Gap of an XYZ ferromagnet at its factorizing field on the star lattice 3.12.12

Spins ½ sit on the star lattice 3.12.12 (each site has 2 triangle bonds and 1 linking bond). H sums a term h over the bonds: P + 3Q, where P projects on |↑↑⟩ − 3|↓↓⟩ and Q on the singlet. Bound the least nonzero level Δ in the limit of large tori.

All bounds are rounded outwards (lower ones down, upper ones up). The percentage width comes from the printed bounds.

In Pauli matrices, h = 1 − (9/10)XX′ − (3/5)YY′ − (1/2)ZZ′ − (1/5)(Z + Z′). The two uniform products of |↑⟩ ± (√3/3)|↓⟩ have zero energy, and overlap by 1/2 per site.

Upper bounds. Call one ground state's spin 0 and the orthogonal spin 1. Then h gives 01 the energy 9/5 and 11 the energy 2/5, with amplitude −6/5 for 01 ↔ 10 and −√3/5 for 01 ↔ 11. Waves of a few flips become orthogonal to both ground states on large tori. One flip spread evenly over all sites costs 3 × 3/5 = 9/5. The normalized uniform waves of one flip, two on triangle bonds and two on linking bonds have the matrix [[9/5,−2√3/5,−√6/5], [−2√3/5,26/5,0], [−√6/5,0,38/5]], whose lowest level gives Δ ≤ 1.63. Bloch waves of all configurations within 1, 2, 3, 4 moves of one flip (15, 41, 125, 389 per cell, 0.1 s) give 1.63, 1.56, 1.54, 1.53, and 86.5% of the best one's weight is on single flips. Allowing up to 5 moves gains nothing in the first 3 digits.

Lower bounds come from H² ≥ γH. In H², products of disjoint bonds are ≥ 0, and adjacent ones obey {h,h′} ≥ −c(h + h′), with c set by the worse parity sector of three spins:
on ↓↑↑, ↑↓↑, ↑↑↓, ↓↓↓: h + h′ = [[16,−15,0,−3], [−15,30,−15,0], [0,−15,16,−3], [−3,0,−3,18]]/10, {h,h′} = [[15,−120,117,−36], [−120,225,−120,45], [117,−120,15,−36], [−36,45,−36,81]]/50, c = 51/40
Also h ≤ h² ≤ 3h. So each bond is left with γ = 1 − 4 × 1.275 ≈ −4.1, which proves nothing.

Knabe's argument squares the star of bonds at each site, which counts each adjacent pair once and each h² twice. The star of 3 has gap ≥ 0.678 (a root of 25x³ − 250x² + 609x − 306). Then each bond is left with γ = 0.678 + 0.678 − 3 ≈ −1.6, which proves nothing.
The triangles of bonds have gap 6/5. Square each instead, correct the count of h², and pay c for the adjacent pairs left over. Then the weakest bonds, the linking ones, are left with γ = 1 − 4 × 1.275 ≈ −4.1, which proves nothing.

A semidefinite program instead splits H² − γH, sharing out its nearby products and each P and Q among clusters so that every cluster's operator is ≥ 0:
clusters added | shapes so far | unknown weights | Δ ≥ | seconds
three connected sites | 2 | 6 | fails (≈ −0.057) | 0.02
a site with its neighbours and all their mutual bonds | 3 | 16 | 0.327 | 0.05
all connected sets of 4 | 5 | 28 | 0.329 | 0.08
all connected sets of 5 | 8 | 69 | 0.479 | 0.1
Without the products of disjoint bonds, the last row would give 0.293.

So 0.479 ≤ Δ ≤ 1.53, a width of 69% of the upper bound.